Solvable potentials from below for a well between two plateaus

(a) A particle on the line has H = −d²/dx² + V with V = 8 tanh⁴x − (1/2) tanh³x (ħ²/2m = 1). E₀ < E₁ < … are its levels. Bound the first levels from below, each by its own solvable potential, and enclose the spacing E₁ − E₀.
(b) As in (a), with V = 12 tanh⁴x − (1/2) tanh³x.

Bounds are rounded outwards (lower ones down, upper ones up). Percentages and bounds on E₁ − E₀ come from the rounded numbers as printed.

(a) Put t = tanh x ∈ (−1, 1), so that t′ = 1 − t² and V = 8t⁴ − t³/2, which tends to 17/2 on the left and 15/2 on the right.

By the min–max principle, V ≥ V₀ + C everywhere puts each level at least C above the matching level of V₀. The best V₀ can differ for each n.

Level n = 0. The Rosen–Morse potential V₀ = 15t²/4 has levels eₙ = 15/4 − (3/2 − n)² while 3/2 − n > 0, and a continuum from 15/4. Since
  V − V₀ + 13/25 = 8t⁴ − t³/2 − 15t²/4 + 13/25 = 8(t² − t/32 − 1/4)² + (31/128)(t − 8/31)² + 3/775 ≥ 0
min–max gives E₀ ≥ 3/2 − 13/25 = 49/50.

Level n = 1. The Rosen–Morse potential V₀ = 35t²/4 − t/4 has levels eₙ = 35/4 − (5/2 − n)² − (1/64)/(5/2 − n)² while 5/2 − n > √2/4, and a continuum from 17/2. Since
  V − V₀ + 97/40 = 8t⁴ − t³/2 − 35t²/4 + t/4 + 97/40 = 8(t² − t/32 − 11/20)² + (1/32)(t − 2/5)² + 7t²/640 ≥ 0
min–max gives E₁ ≥ 935/144 − 97/40 = 2929/720.

Level n = 2. The Rosen–Morse potential V₀ = 12t² − 3t/10 has levels eₙ = 12 − (3 − n)² − (9/400)/(3 − n)² while 3 − n > √15/10, and a continuum from 117/10. Since
  V − V₀ + 23/5 = 8t⁴ − t³/2 − 12t² + 3t/10 + 23/5 = 8(t² − t/32 − 3/4)² + (1 − t)(t/128 + 53/640) + 11/640 ≥ 0
min–max gives E₂ ≥ 4391/400 − 23/5 = 2551/400.

Upper bounds. The eigenvalues of H on any two-dimensional subspace, its Ritz values, lie above E₀ and E₁ in turn. Take φ = e^(x/6) (sech x)^(3/2) and the orthogonal χ = (t − 1/9)φ. Matrix elements are taken as (g, Hh) = ∫(g′h′ + Vgh). Averaging over the normalized φ², (n + 3)⟨tⁿ⁺¹⟩ = n⟨tⁿ⁻¹⟩ + (1/3)⟨tⁿ⟩, so ⟨t⟩ = 1/9, ⟨t²⟩ = 7/27, ⟨t³⟩ = 5/81, ⟨t⁴⟩ = 97/729, ⟨t⁵⟩ = 91/2187 and ⟨t⁶⟩ = 557/6561. Then
  (φ, Hφ) = ⟨8t⁴ − t³/2 + 9t²/4 − t/2 + 1/36⟩ = 776/729 − 5/162 + 7/12 − 1/18 + 1/36 = 2317/1458
  (φ, Hχ) = ⟨8t⁵ − 25t⁴/18 + 137t³/36 − 11t²/12 − 17t/12 + 53/324⟩ = 728/2187 − 2425/13122 + 685/2916 − 77/324 − 17/108 + 53/324 = 994/6561
  (χ, Hχ) = ⟨8t⁶ − 41t⁵/18 + 2093t⁴/324 − 271t³/162 − 259t²/54 + 53t/81 + 2809/2916⟩ = 4456/6561 − 3731/39366 + 203021/236196 − 1355/13122 − 1813/1458 + 53/729 + 2809/2916 = 66914/59049
  ‖χ‖² = ⟨t² − 2t/9 + 1/81⟩ = 7/27 − 2/81 + 1/81 = 20/81
The Ritz values solve (E − 2317/1458)(E − 33457/7290) = 247009/2657205, so E₀ ≤ 7507/2430 − √((5468/3645)² + 247009/2657205) < 1.56 and E₁ ≤ 7507/2430 + √((5468/3645)² + 247009/2657205) < 4.63.

So 0.98 ≤ E₀ ≤ 1.56 and 4.06 ≤ E₁ ≤ 4.63, which gives 2.50 ≤ E₁ − E₀ ≤ 3.65. Numerically (not certified) the levels are 1.469, 4.590 and 7.048, so the lower bounds 0.98, 4.06 and 6.37 miss by 16%, 17% and 22% of the first spacing.

(b) Put t = tanh x ∈ (−1, 1), so that t′ = 1 − t² and V = 12t⁴ − t³/2, which tends to 25/2 on the left and 23/2 on the right.

Level n = 0. The Rosen–Morse potential V₀ = 40t²/9 has levels eₙ = 40/9 − (5/3 − n)² while 5/3 − n > 0, and a continuum from 40/9. Since
  V − V₀ + 1/2 = 12t⁴ − t³/2 − 40t²/9 + 1/2 = 12(t² − t/48 − 1/5)² + (1/8)(t − 2/5)² + 649t²/2880 ≥ 0
min–max gives E₀ ≥ 5/3 − 1/2 = 7/6.

Level n = 1. The Rosen–Morse potential V₀ = 12t² − t/5 has levels eₙ = 12 − (3 − n)² − (1/100)/(3 − n)² while 3 − n > √10/10, and a continuum from 59/5. Since
  V − V₀ + 49/16 = 12t⁴ − t³/2 − 12t² + t/5 + 49/16 = 12(t² − t/48 − 1/2)² + (1 − t)(t/192 + 53/960) + 7/960 ≥ 0
min–max gives E₁ ≥ 3199/400 − 49/16 = 987/200.

Level n = 2. The Rosen–Morse potential V₀ = 130t²/9 − 2t/9 has levels eₙ = 130/9 − (10/3 − n)² − (1/81)/(10/3 − n)² while 10/3 − n > 1/3, and a continuum from 128/9. Since
  V − V₀ + 9/2 = 12t⁴ − t³/2 − 130t²/9 + 2t/9 + 9/2 = 12(t² − t/48 − 3/5)² + (1 − t)(143t/2880 + 367/2880) + 757/14400 ≥ 0
min–max gives E₂ ≥ 1823/144 − 9/2 = 1175/144.

Upper bounds. Take φ = sech²x and the orthogonal χ = tφ. Averaging over the normalized φ², (n + 4)⟨tⁿ⁺¹⟩ = n⟨tⁿ⁻¹⟩, so ⟨t⟩ = 0, ⟨t²⟩ = 1/5, ⟨t³⟩ = 0, ⟨t⁴⟩ = 3/35, ⟨t⁵⟩ = 0 and ⟨t⁶⟩ = 1/21. Then
  (φ, Hφ) = ⟨12t⁴ − t³/2 + 4t²⟩ = 36/35 + 4/5 = 64/35
  (φ, Hχ) = ⟨12t⁵ − t⁴/2 + 6t³ − 2t⟩ = −3/70
  (χ, Hχ) = ⟨12t⁶ − t⁵/2 + 9t⁴ − 6t² + 1⟩ = 4/7 + 27/35 − 6/5 + 1 = 8/7
  ‖χ‖² = ⟨t²⟩ = 1/5
The Ritz values solve (E − 64/35)(E − 40/7) = 9/980, so E₀ ≤ 132/35 − √((68/35)² + 9/980) < 1.83 and E₁ ≤ 132/35 + √((68/35)² + 9/980) < 5.72.

So 1.16 ≤ E₀ ≤ 1.83 and 4.93 ≤ E₁ ≤ 5.72, which gives 3.10 ≤ E₁ − E₀ ≤ 4.56. Numerically (not certified) the levels are 1.769, 5.676 and 9.259, so the lower bounds 1.16, 4.93 and 8.15 miss by 16%, 19% and 28% of the first spacing.